Two coupled potential curves

(a) A particle on the line with two internal states has H = −d²/dx² + [[V₁, C], [C, V₂]] (ħ²/2m = 1), with V₁ = 4x², V₂ = 4x² − 4x + 1 and C = 1. Enclose its lowest energy E₀.
(b) As in (a), with C = 3.
(c) As in (a), with C = 5.

Bounds are rounded outwards (lower ones down, upper ones up). Gaps and percentages come from the rounded numbers as printed.

(a) Each channel obeys −d²/dx² ≥ W′ − W² with a W of its own. So with Uᵢ = Vᵢ + Wᵢ′ − Wᵢ², H ≥ E if U₁ > E and (U₁ − E)(U₂ − E) ≥ C² everywhere.

The uncoupled oscillators' W₁ = 2x and W₂ = 2x − 1 give the constants 2 and 2, so E₀ ≥ 2 − √1 = 1.

Take W₁ = 19x/10 − 3/20 and W₂ = 19x/10 − 4/5, and E = 31/30. Then
  U₁ − E = 39x²/100 + 57x/100 + 1013/1200 = (39/100)(x + 19/26)² + 124/195
  U₂ − E = 39x²/100 − 24x/25 + 92/75
  (U₁ − E)(U₂ − E) − C² = 1521x⁴/10000 − 1521x³/10000 + 10417x²/40000 − 139x/1250 + 799/22500 = (1521/10000)x²(x − 1/2)² + (139/625)(x − 1/4)² + 389/18000
so E₀ ≥ 31/30 > 1.0333.

Upper bound. Put exp(−a(x − bᵢ)²/2) in channel i, with overlap exp(−a(b₁ − b₂)²/4). For a = 2, b₁ = 3/40 and b₂ = 2/5, the channels' energies are 1 + 1 + 9/400 = 809/400 and 1 + 1 + 1/25 = 51/25, and their coupling is e^(−169/3200). So E₀ ≤ 65/32 − √((7/800)² + e^(−169/1600)) < 1.0827.

So 1.0333 ≤ E₀ ≤ 1.0827, a gap of 2.7% of the height above the lower adiabatic curve's minimum (1.83). Numerically (uncertified) E₀ ≈ 1.08101. On the same scale the lower bounds 1.0000 and 1.0333 miss it by 4.4% and 2.6%, and the upper by 0.092%.

(b) The uncoupled oscillators' W₁ = 2x and W₂ = 2x − 1 give the constants 2 and 2, so E₀ ≥ 2 − √9 = −1.

Take W₁ = W₂ = 9x/5 − 9/20, and E = −24/25. Then
  U₁ − E = 19x²/25 + 81x/50 + 1023/400 = (19/25)(x + 81/76)² + 3219/1900
  U₂ − E = 19x²/25 − 119x/50 + 1423/400
  (U₁ − E)(U₂ − E) − C² = 361x⁴/625 − 361x³/625 + 3959x²/5000 − 3237x/10000 + 15729/160000 = (x − 1/4)²[(361/625)(x − 1/4)² + 719/1250] + 601/10000
so E₀ ≥ −24/25 = −0.96.

Take W₁ = 31x/16 − 1/4 and W₂ = 31x/16 − 3/4, and E = −9/10. Then
  U₁ − E = 63x²/256 + 31x/32 + 111/40 = (63/256)(x + 124/63)² + 9181/5040
  U₂ − E = 63x²/256 − 35x/32 + 131/40
  (U₁ − E)(U₂ − E) − C² = 3969x⁴/65536 − 63x³/2048 + 1099x²/2560 + 11x/80 + 141/1600 = (3969/65536)x²(x − 16/63)² + (1089/2560)(x + 16/99)² + 1109/14400
so E₀ ≥ −9/10 = −0.9.

For a = 23/12, b₁ = 7/48 and b₂ = 1/3, the channels' energies are 23/24 + 24/23 + 49/576 = 27647/13248 and 23/24 + 24/23 + 1/9 = 3499/1656, and their coupling is 3e^(−69/4096). So E₀ ≤ 55639/26496 − √((5/384)² + 9e^(−69/2048)) < −0.850.

So −0.900 ≤ E₀ ≤ −0.850, a gap of 2.6% of the height above the lower adiabatic curve's minimum (1.90). Numerically (uncertified) E₀ ≈ −0.8515. On the same scale the lower bounds −1.000, −0.960 and −0.900 miss it by 7.8%, 5.7% and 2.6%, and the upper by 0.079%.

(c) The uncoupled oscillators' W₁ = 2x and W₂ = 2x − 1 give the constants 2 and 2, so E₀ ≥ 2 − √25 = −3.

Take W₁ = W₂ = 28x/15 − 7/15, and E = −29/10. Then
  U₁ − E = 116x²/225 + 392x/225 + 2047/450 = (116/225)(x + 49/29)² + 2677/870
  U₂ − E = 116x²/225 − 508x/225 + 2497/450
  (U₁ − E)(U₂ − E) − C² = 13456x⁴/50625 − 13456x³/50625 + 21472x²/16875 − 30526x/50625 + 48859/202500 = (x − 1/4)²[(13456/50625)(x − 1/4)² + 3958/3375] + 601/3600
so E₀ ≥ −29/10 = −2.9.

Take W₁ = 29x/15 − 11/30 and W₂ = 29x/15 − 3/5, and E = −57/20. Then
  U₁ − E = 59x²/225 + 319x/225 + 1046/225 = (59/225)(x + 319/118)² + 9673/3540
  U₂ − E = 59x²/225 − 42x/25 + 1627/300
  (U₁ − E)(U₂ − E) − C² = 3481x⁴/50625 − 3481x³/50625 + 52507x²/202500 − 8171x/67500 + 7171/33750 = (3481/50625)x²(x − 1/2)² + (8171/33750)(x − 1/4)² + 21313/108000
so E₀ ≥ −57/20 = −2.85.

For a = 49/25, b₁ = 9/50 and b₂ = 8/25, the channels' energies are 49/50 + 50/49 + 81/625 = 130463/61250 and 49/50 + 50/49 + 81/625 = 130463/61250, and their coupling is 5e^(−2401/250000). So E₀ ≤ 130463/61250 − √(25e^(−2401/125000)) < −2.8222.

So −2.8500 ≤ E₀ ≤ −2.8222, a gap of 1.4% of the height above the lower adiabatic curve's minimum (1.93). Numerically (uncertified) E₀ ≈ −2.82236. On the same scale the lower bounds −3.0000, −2.9000 and −2.8500 miss it by 9.2%, 4.0% and 1.4%, and the upper by 0.0083%.